Stark shift of butyronitrile at 5 kV/cm

Treat butyronitrile (SMILES CCCC#N), with the dihedral C–C–C–C near 180°, as a rigid rotor with principal axes a, b and c, ignoring nuclear spin and any torsion or inversion (whose tunnelling can average away a component of a real dipole). Its calculated dipole (B3LYP/def2-SVPD) is 4.12 D along the a axis and 1.09 D along the b axis. With no angular momentum about the field, a state is a function of the field's direction n = (x, y, z) in the frame (a, b, c). In GHz, with its rounded rotational constants, a coupling of 0.5034 per D·kV/cm and L = −i n×∇ on the unit sphere,

H = 23.9 L_x² + 2.24 L_y² + 2.13 L_z² − 10.4x − 2.7y.

Bound its lowest eigenvalue E, and how well 5 kV/cm orients the dipole. All claims are about this model, not about experiment.

Bounds, including derived ones and any figure marked "at least", are rounded outwards (lower ones down, upper ones up), and the field term's minimum is rounded down. Gaps and percentages come from the printed bounds.

The field term alone gives E ≥ −10.7448. To use the kinetic energy, take Barta's bound E ≥ min Hψ/ψ with ψ = exp(k·n). The linear part of this local energy is (4.37k_x − 10.4)x + (26.03k_y − 2.7)y, when k_z = 0, and the rest is −23.9(n×k)_x² − 2.24(n×k)_y² − 2.13(n×k)_z². Cancelling the linear part, with k ≈ (2.38, 0.104, 0), proves E ≥ −12.95, worse than before. The better choice k = (1.24, 0.09, 0) has

Hψ/ψ ≈ −4.9812x − 0.3573y − 0.0173x² + 0.4754xy − 3.2751y² − 3.6378z².

Add 3.638(x² + y² + z² − 1), which is zero, and complete the squares:

3.621(x + 0.06565y − 0.6879)² + 0.3473(y − 0.04359)² + 0.000186z² − 5.3519.

Done in exact fractions, this gives E ≥ −5.352.

From above, k = (1.5, 0.09, 0) has |⟨n⟩| = coth 2|k| − 1/(2|k|) = 0.672181, with |k| = 1.50270, and energy (0.672181/1.50270)(2.185·1.5² + 13.015·0.09² − 10.4·1.5 − 2.7·0.09). Hence E ≤ −4.840.

For a convergent ladder, keep the spherical harmonics up to J, and within the rest replace the field term by its minimum, about −10.7448. That lowers H and leaves only shell J + 1 coupled; higher shells lie above 2.13(J + 2)(J + 3) − 10.7448. At J = 0 the coupled levels solve E = −10.4²/[3(−6.37 − E)] − 2.7²/[3(15.29 − E)], the rest of shell 1 lies at 15.40, and the bound is the least of all these.

J | lower | Ritz (upper) | gap/|E| | time
0 | −11 | 0 | 226% | 6 ms
1 | −5.7 | −4.2 | 31% | 5 ms
2 | −4.890 | −4.839 | 1.0% | 6 ms
3 | −4.87253 | −4.87174 | 0.016% | 7 ms
4 | −4.8723588 | −4.8723530 | 0.00012% | 7 ms
5 | −4.8723580 | −4.8723578 | 4.1×10⁻⁶% | 8 ms

So the exponentials miss E by 9.8% from below and 0.66% from above, and the ladder passes them at J = 2 and J = 3. Second-order perturbation theory, −(10.4²/4.37 + 2.7²/26.03)/3 = −8.34, is too low by at least 3.4. Harmonic libration about the field, with quanta 6.766 and 8.805, gives half their sum less 10.7448, or −2.959, too high by at least 1.9. Taken alone, the dipole along a gives [−4.8144, −4.8143] and the dipole along b gives [−0.093206, −0.093205]; their sum is too low by at least 0.035.

E is concave in the field, and its slope against the relative field is −√(10.4² + 2.7²)⟨cos⟩, for the angle between dipole and field. At 4.95 and 5.05 kV/cm it is at least −4.80174 and −4.94317, against at most −4.87235 midway. So (−4.80174 + 4.87235)/0.01 ≤ √(10.4² + 2.7²)⟨cos⟩ ≤ (−4.87235 + 4.94317)/0.01, and for butyronitrile ⟨cos⟩ lies in [0.6571, 0.6592]. The last Ritz state has ⟨n⟩ = (0.669, 0.043, 0), uncertified, for a dipole along (0.968, 0.251, 0). The next eigenvalue of this H, 4.37 above E without a field, lies in [5.666831, 5.666833] by the last row's matrices, which is 10.5391 to 10.5392 above it.

Gaps and ratios use the printed bounds unless stated. Intermediate decimals and uncertified values are each rounded from full precision. The comparisons with E use the table's best bounds, which are tighter than the worked exponentials'.